Delsarte–Yudin bounds for 41 particles on the sphere S³ with the inverse-cube repulsion 1/r³

N = 41 classical particles lie on the unit sphere in ℝ⁴, and r is the chord between two. The energy E sums 1/r³ over all 820 pairs, and E₀ is its minimum.

Bounds are rounded outwards (lower ones down, upper ones up). Gaps come from the printed bounds, and shares of the gap are rounded so that they add up.

With t = x·y = 1 − r²/2, a pair has f(t) = 1/(2 − 2t)^(3/2). The zonal polynomials of S³ are P₁ = t, P₂ = (4t² − 1)/3, P₃ = 2t³ − t, P₄ = (16t⁴ − 12t² + 1)/5, P₅ = (16t⁵ − 16t³ + 3t)/3, P₆ = (64t⁶ − 80t⁴ + 24t² − 1)/7, P₇ = 16t⁷ − 24t⁵ + 10t³ − t, … By the addition theorem, each structure factor S_k = 1 + (2/41) Σ_pairs P_k(t) is a sum of squares. For h = Σ c_k P_k,
E = 840.5 c₀ − 20.5 h(1) + Σ_pairs (f − h) + 20.5 Σ_(k≥1) c_k S_k,
so E₀ ≥ 840.5 c₀ − 20.5 h(1) if h ≤ f and c₁, c₂, … ≥ 0.

Where should h touch f? The uniform moments are ⟨t^j⟩ = 0, 1/4, 0, 1/8, 0, 5/64, 0, 7/128, … If S₁ to S_m vanished, a particle's 40 partners would have Σ t^j = 41⟨t^j⟩ − 1 = −1, 37/4, −1, 33/8, −1, 141/64, −1, 159/128, … up to j = m. Rule m, the Gauss or Radau quadrature for these sums, puts w partners at each root t of a polynomial. As f's derivatives are nonnegative, its Hermite interpolant there is an h ≤ f. Each has c_k ≥ 0, and proves E₀ ≥ 20.5 Σ w f. The last column is the rule's own 1 + Σ w P_(m+1)(t), which no real configuration can make negative. All entries are calculated from the unrounded t and w.
m | polynomial | t (w) | f(t) | lower bound | S_(m+1)
1 | 40t + 1 | −1/40 (40) | 0.3407 | 279 | −12
2 | (t + 1)(52t − 11) | −1 (7.81), 0.212 (32.19) | 0.1250, 0.5050 | 353 | −13
3 | 48t² + 4t − 11 | −0.522 (19.31), 0.439 (20.69) | 0.1883, 0.8411 | 431.3 | −6.2
4 | (t + 1)(66t² − 14t − 11) | −1 (2.67), −0.316 (21.37), 0.528 (15.95) | 0.1250, 0.2343, 1.090 | 465.9 | −5.8
5 | 54t³ + 12t² − 23t − 2 | −0.734 (8.97), −0.085 (18.98), 0.596 (12.05) | 0.1549, 0.3130, 1.378 | 490.7 | −2.4
6 | (t + 1)(336t³ − 6t² − 126t + 1) | −1 (1.05), −0.607 (11.09), 0.008 (17.09), 0.617 (10.77) | 0.1250, 0.1735, 0.3578, 1.494 | 497.41 | −0.31
7 | 176t⁴ + 160t³ − 72t² − 60t + 1 | −0.958 (1.5), −0.586 (11.02), 0.016 (16.8), 0.619 (10.69) | 0.1290, 0.1770, 0.3624, 1.502 | 497.74 | 5.8
At m = 8, the rule has a root outside (−1, 1). Rule 7 has S₉ = 1.7, S₁₀ = −2.2, S₁₁ = 0.82, S₁₂ = 0.97, S₁₃ = 1.1.

For an explicit h of degree 7, round the nodes to −0.95, −0.95, −0.6, −0.6, 0, 0, 0.6, 0.6 (doubled where h is tangent). Calculated unrounded and shown to 5 decimals, f's divided differences are
order 0: 0.12984, 0.12984, 0.17469, 0.17469, 0.35355, 0.35355, 1.39754, 1.39754
order 1: 0.09988, 0.12816, 0.16377, 0.2981, 0.53033, 1.73998, 5.24078
order 2: 0.0808, 0.10177, 0.22388, 0.38705, 2.01609, 5.83467
order 3: 0.05991, 0.12854, 0.27195, 1.35753, 6.36431
order 4: 0.07224, 0.15096, 0.90465, 4.17231
order 5: 0.08287, 0.48625, 2.72305
order 6: 0.26024, 1.4431
order 7: 0.76313
h = 0.12984 + 0.09988(t + 0.95) + 0.0808(t + 0.95)² + 0.05991(t + 0.95)²(t + 0.6) + 0.07224(t + 0.95)²(t + 0.6)² + 0.08287(t + 0.95)²(t + 0.6)²t + 0.26024(t + 0.95)²(t + 0.6)²t² + 0.76313(t + 0.95)²(t + 0.6)²t²(t − 0.6)
= 0.35355 + 0.53033t + 0.5687t² + 0.47613t³ + 0.97747t⁴ + 2.1736t⁵ + 2.16808t⁶ + 0.76313t⁷
= 0.78729 + 1.61458 P₁ + 1.891 P₂ + 1.65874 P₃ + 1.15236 P₄ + 0.62218 P₅ + 0.23713 P₆ + 0.0477 P₇.
Here f − h = (t + 0.95)²(t + 0.6)²t²(t − 0.6)² f⁽⁸⁾(ξ)/40320 ≥ 0, h(1) = 8.011 and E₀ ≥ 497.4.

Rule 7 violates S₁₀ ≥ 0. Linear programs go further, with h ≤ f proved in interval arithmetic.
degree | k > 7 held at S_k ≈ 0 | nearest shells t (w) with w ≥ 0.01, uncertified | lower bound | next S_k ≤ −0.002 (k ≤ 24) | seconds
10 | 10 | −0.308 (3.18), 0.033 (15.55), 0.62 (10.61) | 497.93 | S₁₁ = −0.77 | 0.05
11 | 9, 10, 11 | −0.097 (8.7), 0.088 (9.33), 0.621 (10.51) | 498.12 | S₁₅ = −0.0030 | 0.05
15 | 9, 10, 11, 15 | −0.097 (8.72), 0.088 (9.31), 0.621 (10.51) | 498.12 | S₂₃ = −0.017 | 0.06
23 | 9, 10, 11, 23 | −0.095 (8.74), 0.089 (9.23), 0.621 (10.51) | 498.12 | – | 0.08

The best of 1000 numerical descents has, numerically, 9 kinds of site, with t from −1 to 0.680. Its verified energy gives 498.12 ≤ E₀ ≤ 502.12. Relative to the upper bound, the gap is 44% at degree 1, 30% at 2, 14% at 3, 7.2% at 4, 2.3% at 5, 0.94% at 6, 0.87% at 7, 0.83% at 10, 0.80% at 11, 0.80% at 15 and 0.80% at 23.

Of the remaining gap of 4.00, Σ (f − h) supplies 56.0% (all shares are uncertified, and from unrounded values). Here the trial's pairs are assigned to the relaxed optimum's nearest shell in t:
r | partners, relaxed | partners, trial | share of gap
0.871 | 10.5 | 10.39 | 38.9%
1.350 | 9.23 | 10.24 | 5.8%
1.480 | 8.74 | 6 | 0.1%
1.572 | 0.067 | 3.07 | 1.0%
1.801 | 10.5 | 9.07 | 3.8%
2.000 | 1.0 | 1.22 | 6.4%
The S_k supply 44.0%, with 10.8% from those that the next table leaves out. Forbidding P_k at degree 23 adds the last column to the relative gap. A 0 means zero within the solvers' tolerance.
k | c_k | relaxed S_k | trial S_k | share of gap | loss
1 | 1.60 | 0 | 5.4×10⁻⁶ | under 0.1% | 71%
2 | 1.85 | 0 | 0.00071 | 0.7% | 39%
5 | 0.557 | 0 | 0.025 | 7.1% | 5.7%
6 | 0.177 | 0 | 0.11 | 10.4% | 1.0%
7 | 0 | 0.033 | 0.74 | 0% | 0
8 | 0 | 6.2 | 4.4 | 0% | 0
9 | 0.00958 | 0 | 0.56 | 2.7% | 0.00044%
10 | 0.0399 | 0 | 0.60 | 12.3% | 0.051%

No slack term can exceed the gap, so a ground state has every r ≥ 0.48 (by interval bounds on the last f − h; the trial's least is 0.800) and S₁ ≤ 4.00/(20.5c₁) ≤ 0.13, or |Σx| ≤ 2.4.